How strongly is ⁸⁸Sr²⁺–⁴He bound?

Let ρ = r/(2.6 Å) > 0 be the scaled separation in ⁸⁸Sr²⁺–⁴He, and u = 1/ρ. At rotational quantum number J, in cm⁻¹,

H = −B d²/dρ² + BJ(J + 1)u² + V, B = 0.6514, V = −1270u⁴ + 2011u⁶ − 7363u⁸ + 9184u¹⁰ − 4110u¹² + 642u¹⁴.

B belongs to the reduced mass 3.828 daltons. V was fitted to counterpoise-corrected CCSD(T) energies in a diffuse triple-zeta basis from 2.1 to 6.3 Å (rms error 0.1% of the depth), so its coefficients are not the true long-range constants. The rounded numbers define H, whose continuum starts at 0.

Bound the lowest energy E at J = 0, and find the highest J at which H has a negative eigenvalue. All claims are about this model, not about experiment.

Bounds, including the tabulated min U and any figure marked "at least" or "at most", are rounded outwards (lower ones down, upper ones up). The percentages below come from the printed numbers.

V is lowest at u = 1.0115 (r = 2.570 Å), so E ≥ −908.5. The harmonic quantum there is 226.1. For any W(u), H = B(−d/dρ + W)(d/dρ + W) + U at J = 0, with U = V − 0.6514(W² + u² dW/du), so E ≥ min U. The wall 642u¹⁴ keeps U bounded below only if W has degree at most 7, with a top coefficient of at most 31.4 in size. With a constant and one power, the bounds and their slack (the distance to the best upper bound below, −799.6555) are:

W | min U | slack/zero-point energy (109)
36 − 36u | −885 | 78%
36 − 36u² | −861 | 56%
35.8 − 36u³ | −837 | 34%
35 − 34.8u⁴ | −816 | 15%
21.4 − 21u⁵ | −838 | 35%
14 − 12.9u⁶ | −857 | 53%
9 − 7.8u⁷ | −872 | 66%

The best of these has U ≈ −797.97 + 316.81u⁴ + 90.67u⁵ + 2011.00u⁶ − 8151.87u⁸ + 9184.00u¹⁰ − 4110.00u¹² + 642.00u¹⁴, with minima −798.0 at u = 0, −815.7 at u = 0.99 and −778.2 at u = 1.51. Each row below adds the power for which the search found the highest bound (the time is for its last solution alone):

added | W | min U | slack | time
u⁷ | 35.343 − 36.2u⁴ + 0.4u⁷ | −814 | 13% | 200 ms
u⁵ | 33.174846 + 36.86831u⁴ − 91.78129u⁵ + 21.11411u⁷ | −799.6624 | 0.0063% | 400 ms

From above, ρ^165 exp(−163.6ρ) has ⟨uⁿ⟩ = 327.2ⁿ(330 − n)!/330!. Its kinetic energy is 52.993 and ⟨V⟩ = −1250.044 + 2000.136 − 7491.715 + 9678.855 − 4542.761 + 753.622, so E ≤ −798.91. With the same exponential, Ritz's method gives −799.643 with ρ^164 to ρ^167, −799.6554 with ρ^162 to ρ^171 and −799.6555 with ρ^155 to ρ^184. The dissociation energy of ⁸⁸Sr²⁺–⁴He thus lies in [799.6555, 799.6624] cm⁻¹, at least 88.0% of the well's depth. The harmonic level, min V plus half the quantum or −795.45, is too high by at least 4.2.

Rotation unbinds the pair once 0.6514J(J + 1) + U/u² ≥ 0 everywhere. With W = 0, V/u² ≥ −941.90, which rules out J ≥ 38. With W = 30.94749u + 47.88762u² − 243.4138u³ + 516.504u⁴ − 580.54155u⁵ + 247.477u⁶ − 28.23126u⁷,

U/u² ≈ −644.036 − 1993.140u + 7525.926u² − 6984.314u³ − 43510.954u⁴ + 189067.197u⁵ − 379414.806u⁶ + 470888.302u⁷ − 385836.665u⁸ + 206171.018u⁹ − 65357.041u¹⁰ + 9102.126u¹¹ + 122.832u¹² ≥ −863.557,

and 0.6514·36·37 = 867.6648 rules out J ≥ 36. At J = 35, 60 powers of ρ give an energy of at most −36.7. So the last bound rotational level of ⁸⁸Sr²⁺–⁴He has J = 35.

Gaps and ratios use the printed bounds unless stated. Intermediate decimals and uncertified values are each rounded from full precision, but the harmonic level uses the printed min V and quantum. The final lower bound is that of the W with 4 adjustable terms.